Bounds on the magnetization of the Hubbard model of poly(azomethine p-phenylene)

An infinite chain of C7H5N units is modelled by one π orbital on each of the sites A, C, D, E, F, G, L (carbon); B (imine nitrogen). Each cell's bonds, with the far end's cell offset in brackets, are of six types:
  α: A–B, with t = 2.6
  β: C–D, C–L, with t = 2.4
  γ: D–E, G–L, with t = 2.4
  δ: E–F, F–G, with t = 2.4
  ζ: B–C, with t = 2.2
  θ: F–A(1), with t = 2.2
Coordination numbers are 2 for A, B, D, E, G and L, and 3 for C and F.

  H = −Σ_bonds t T_ij + Σ_sites [(U/2) q_i² + ε q_i],

with T_ij = Σ_σ (c†_iσ c_jσ + h.c.) and q_i = n_i − 1. Here U = 6; ε = 0 on A, C, D, E, F, G and L; ε = −1.2 on B. Energies are in eV. There is n = 1 electron per site. Let m be twice the total Sᶻ per site, and e(m) the lowest energy per site at that m. How large can m be in a ground state, with and without a field term −b m?

Bounds are rounded outwards (lower ones down, upper ones up), and the lines' intercepts down; a tiny safety margin can shift even round values. Percentages come from the printed numbers, and the percentage of saturation is rounded up.

Lower bounds come from Anderson's argument. In a symmetry-averaged state equivalent terms have equal means, so one cell of H − μ Σ q_i − 2bSᶻ has the same mean as any cluster operator h with the same total coefficient for each type of term. That mean is at least the lowest level of h over all particle numbers, or the sum of these if several clusters share h. The equivalent sites are D ~ L and E ~ G. The coefficients are optimized on the sites C0 D0 E0 F0 (I) and F0 A1 B1 C1 (II), and then on A0 B0 C0 D0 E0 F0 A1, B0 C0 D0 E0 F0 G0 L0 and D0 E0 F0 G0 L0 A1 B1, in 18 s a point. Sites are named by position, so B1 is site B of cell 1. Upper bounds are from matrix-product states of bond dimension up to 56. The gap between the two is given relative to the energy 2.028 that the lowest trial state gains over uncorrelated sites, filled at random so as to minimize just the on-site terms. These have energy 0.

At m = 1/4, with sites numbered from 1 as listed, the coefficients on four sites, at μ = −0.3 and b = 2.46, round to
  h on I = −4.8 T_12 − 4.8 T_23 − 4.8 T_34 + 2.15 q_1² + 6 q_2² + 6 q_3² + 2.15 q_4² + 0.73 q_1 + 0.6 q_2 + 0.6 q_3 + 0.47 q_4 − 3.5 Sᶻ_1 − 9.84 Sᶻ_2 − 9.84 Sᶻ_3 − 3.5 Sᶻ_4.
  h on II = −2.6 T_23 − 2.2 T_34 − 2.2 T_12 + 3 q_2² + 3 q_3² + 0.85 q_4² + 0.85 q_1² − 0.9 q_3 + 0.3 q_2 − 0.43 q_4 − 0.17 q_1 − 4.92 Sᶻ_2 − 4.92 Sᶻ_3 − 1.42 Sᶻ_4 − 1.42 Sᶻ_1.
With 0, 1, 2, … electrons the lowest levels are about 13.90, −2.92, −12.26, −15.39, −15.957, −14.19, −9.86, 0.68, 18.70 on I; 8.90, −0.20, −4.95, −7.01, −7.763, −7.61, −6.15, −2.00, 6.50 on II. The proved minima give e ≥ [−15.9570 − 7.7626 + 2.46 × 2]/8 ≥ −2.350.

At m = 7/8, the coefficients on four sites, at μ = −0.3 and b = 3.56, round to
  h on I = −4.8 T_12 − 4.8 T_23 − 4.8 T_34 + 2.06 q_1² + 6 q_2² + 6 q_3² + 2.06 q_4² + 0.56 q_1 + 0.6 q_2 + 0.6 q_3 + 0.64 q_4 − 4.93 Sᶻ_1 − 14.24 Sᶻ_2 − 14.24 Sᶻ_3 − 4.93 Sᶻ_4.
  h on II = −2.6 T_23 − 2.2 T_34 − 2.2 T_12 + 3 q_2² + 3 q_3² + 0.94 q_4² + 0.94 q_1² − 0.9 q_3 + 0.3 q_2 − 0.26 q_4 − 0.34 q_1 − 7.12 Sᶻ_2 − 7.12 Sᶻ_3 − 2.19 Sᶻ_4 − 2.19 Sᶻ_1.
The levels are about 13.72, −5.14, −16.13, −18.51, −19.170, −17.31, −13.73, −1.54, 18.52 on I; 9.08, −1.07, −6.72, −8.43, −9.311, −9.03, −7.92, −2.87, 6.68 on II. The proved minima give e ≥ [−19.1701 − 9.3110 + 3.56 × 7]/8 ≥ −0.446. A separate certificate, not shown, has less rounded coefficients, and its own minima over all particle numbers give −0.445.

The table's other lower bounds, including all those on 7 sites, come from separate certificates that are not shown. Unless stated otherwise, what follows uses the better lower bound in each row. Full polarization is m = 1. Each certificate holds at every m, as a line of slope b below e(m).
m | lower bound, 4 sites | lower bound, 7 sites | upper bound | gap | the better bound's line
0 | −2.701 | −2.141 | −2.028 | 5.6% | −2.141 + 0.001m
1/4 | −2.350 | −1.917 | −1.749 | 8.3% | −2.306 + 1.553m
1/2 | −1.733 | −1.489 | −1.378 | 5.5% | −2.51 + 2.042m
5/8 | −1.335 | −1.196 | −1.093 | 5.1% | −2.865 + 2.67m
3/4 | −0.890 | −0.825 | −0.772 | 2.6% | −3.3 + 3.299m
7/8 | −0.445 | −0.413 | −0.389 | 1.2% | −3.3 + 3.299m
The fully polarized state is a single product state, with e(1) = 0 exactly.

Without a field, no line may lie above a trial energy at the ground state's m. Here the state with m = 0 reaches −2.028, so m ≤ (−2.028 + 2.306)/1.553 ≤ 0.18. That is 18% of saturation at most. By convexity and spin reversal e(0) is the minimum, so full polarization costs at least 0.000 + 2.028 = 2.028 and at most 0.000 + 2.141 = 2.141 eV per site. To beat the state with m = 7/8, saturation needs b ≥ (0.000 + 0.389)/0.125 ≥ 3.112.

In a field, m minimizes e − bm. A line a + sm and a trial value Φ of e − bm then require a + (s − b)m ≤ Φ.
  At b = 0.7 the state with m = 0 reaches −2.028, so m ≤ (−2.028 + 2.306)/(1.553 − 0.7) ≤ 0.33.
  At b = 1.3 the state with m = 1/4 reaches −2.074, so m ≤ (−2.074 + 2.865)/(2.67 − 1.3) ≤ 0.58.
  At b = 2 the state with m = 1/2 reaches −2.378, so m ≥ (−2.378 + 2.306)/(1.553 − 2) ≥ 0.16 and m ≤ (−2.378 + 3.300)/(3.299 − 2) ≤ 0.71.
  At b = 2.6 the state with m = 3/4 reaches −2.722, so m ≥ (−2.722 + 2.306)/(1.553 − 2.6) ≥ 0.39 and m ≤ (−2.722 + 3.300)/(3.299 − 2.6) ≤ 0.83.

Convexity also brackets the field that holds a given m between chords:
  m = 1/4: b ≥ (−1.917 + 2.028)/0.25 ≥ 0.44 and b ≤ (−1.378 + 1.917)/0.25 ≤ 2.16
  m = 1/2: b ≥ (−1.489 + 2.028)/0.5 ≥ 1.07 and b ≤ (−0.772 + 1.489)/0.25 ≤ 2.87
  m = 5/8: b ≥ (−1.196 + 1.749)/0.375 ≥ 1.47 and b ≤ (0.000 + 1.196)/0.375 ≤ 3.19
  m = 3/4: b ≥ (−0.825 + 1.378)/0.25 ≥ 2.21 and b ≤ (0.000 + 0.825)/0.25 ≤ 3.30
  m = 7/8: b ≥ (−0.413 + 0.772)/0.125 ≥ 2.87 and b ≤ (0.000 + 0.413)/0.125 ≤ 3.31